Freezing one spin at a time: a lower bound for a 12-site piece of the triangular lattice in the Hubbard model

The sites, with one orbital each, lie on a triangular grid:

 1   2   3   4
       5   6       7
         8   9  10  11
          12

The 18 nearest-neighbour bonds are 1–2–3–4, 5–6, 8–9–10–11, 2–5, 3–5, 3–6, 4–6, 5–8, 6–8, 6–9, 7–10, 7–11, 8–12 and 9–12. The Hamiltonian is H = −t Σ hᵢⱼ + U Σ nᵢ↑nᵢ↓, where hᵢⱼ = Σσ (c†ᵢσ cⱼσ + h.c.) hops along a bond. Here t = 1 and U = 6, so energies are in units of t.

We bound E₀, the lowest energy of this finite lattice model with 10 electrons, from below using only 12×12 matrices.

Bounds are rounded outwards (lower ones down, upper ones up), unless marked “about”. Gaps and percentages come from the printed numbers.

The one-electron levels are −3.621, −2.282, −1.741, −0.974, −0.176, 0.386, 0.497, 1, 1.364, 1.614, 1.778 and 2.156, so 10 free electrons close a shell below a gap of 0.562. Minimizing the one-body part and the interaction separately gives about −17.59. From above, the best determinant found, with Sᶻ = 1, gives −8.056 and a Lanczos vector of spin 0 over 627,264 determinants gives E₀ ≤ −10.115, a correlation energy of 2.059.

Every multiplet has a state with five electrons of each spin. Write H = H↑ + H↓, where H↑ has the up spins' one-body terms and half of the interaction. The down electrons don't move in H↑ (a Falicov–Kimball model), so its minimum is found by freezing them on five sites, raising those by 3, and filling the lowest five levels. H↓ has the same minimum. There are 792 patterns, in 582 symmetry classes, and all were bounded in interval arithmetic in 0.02 s. These are the lowest eight and the highest two. A bond is cut if just one of its ends holds a frozen electron.

frozen on | equivalent patterns | bonds cut | moving electrons there | energy ≥
{1, 3, 7, 9, 11} | 1 | 11 | 0.50 | −5.6495
{1, 3, 6, 7, 12} | 2 | 12 | 0.52 | −5.6481
{3, 6, 7, 11, 12} | 1 | 11 | 0.57 | −5.6296
{3, 7, 8, 10, 12} | 2 | 11 | 0.56 | −5.6082
{2, 6, 7, 11, 12} | 1 | 12 | 0.54 | −5.6044
{1, 3, 7, 8, 12} | 2 | 11 | 0.50 | −5.5971
{6, 7, 9, 11, 12} | 1 | 9 | 0.55 | −5.5955
{1, 5, 6, 7, 12} | 2 | 12 | 0.49 | −5.5912
{4, 6, 8, 9, 12} | 1 | 5 | 0.84 | −4.4390
{1, 2, 3, 4, 5} | 1 | 4 | 0.37 | −4.4089

With {1, 3, 7, 9, 11} frozen, the filled levels are −3.106, −1.308, −0.786, −0.706 and 0.257, and the next is 1.396. Before rounding, the filled levels add up to the table's first energy, so E₀ ≥ 2×(−5.6495) = −11.2990. That closes 84% of the distance from −17.59 to the upper bound and leaves 58% of the correlation energy.

Nothing yet makes the frozen and the moving electrons share one density, as the two spins do at Sᶻ = 0 in any multiplet. Adding Σ wᵢ(nᵢ↑ − nᵢ↓) to H↑ and subtracting it from H↓ leaves H unchanged, and keeps the halves mirror images. A moving electron now pays wᵢ and a frozen one −wᵢ. The table gives mean densities per spin and site for the pattern above, each rounded on its own, and tuned values of w, with w₁ = 0.

equivalent sites | frozen | moving | trial state | w
1 | 1 | 0.06 | 0.48 | 0
2 | 0 | 0.75 | 0.46 | 0.08
3 | 1 | 0.13 | 0.41 | −0.04
4 | 0 | 0.74 | 0.45 | 0
5 | 0 | 0.51 | 0.42 | 0.02
6 | 0 | 0.48 | 0.37 | −0.04
7, 11 | 1 | 0.09 | 0.38 | −0.13
8 | 0 | 0.48 | 0.42 | 0.01
9 | 1 | 0.13 | 0.42 | 0.1
10 | 0 | 0.77 | 0.36 | −0.06
12 | 0 | 0.76 | 0.44 | −0.03

lowest patterns now | bonds cut | filled levels' sum ≥ | Σw over the pattern | energy ≥
{1, 4, 5, 7, 8} | 11 | −5.5861 | −0.1 | −5.4861
{2, 3, 8, 10, 12} | 12 | −5.5227 | −0.04 | −5.4827
{2, 3, 7, 8, 12} | 11 | −5.5927 | −0.11 | −5.4827
{1, 3, 7, 9, 11} | 11 | −5.6819 | −0.2 | −5.4819
{1, 3, 5, 9, 10} | 12 | −5.4616 | 0.02 | −5.4816
{2, 6, 8, 10, 12} | 13 | −5.5198 | −0.04 | −5.4798

So E₀ ≥ 2×(−5.4861) = −10.9722, and the gap shrinks by 28%, to 42% of the correlation energy. For other U and electron numbers N the same steps give:

U | N | a lowest pattern at w = 0 | bonds cut | E₀ ≥ | with tuned w | E₀ ≤ (determinant)
−4 | 10 | {1, 4, 5, 7, 9} | 13 | −30.084 | −29.662 | −27.458
0.5 | 10 | {3, 6, 7, 11, 12} | 11 | −16.782 | −16.570 | −16.504
2 | 10 | {3, 6, 7, 11, 12} | 11 | −14.700 | −14.213 | −13.294
4 | 10 | {3, 6, 7, 11, 12} | 11 | −12.650 | −12.237 | −9.911
8 | 10 | {1, 3, 7, 9, 11} | 11 | −10.453 | −10.105 | −6.949
16 | 10 | {1, 4, 5, 7, 12} | 11 | −8.807 | −8.452 | −5.147
6 | 4 | {1, 12} | 3 | −11.526 | −10.819 | −9.889
6 | 6 | {1, 4, 12} | 5 | −14.158 | −13.165 | −10.886
6 | 8 | {1, 7, 11, 12} | 5 | −13.611 | −13.063 | −10.351
6 | 12 | {2, 3, 6, 7, 8, 10} | 13 | −7.594 | −7.078 | −4.330
6 | 14 | {2, 3, 5, 6, 8, 9, 12} | 4 | 0.471 | 1.532 | 4.608
6 | 16 | {2, 3, 4, 5, 6, 8, 9, 10} | 5 | 11.433 | 12.972 | 15.025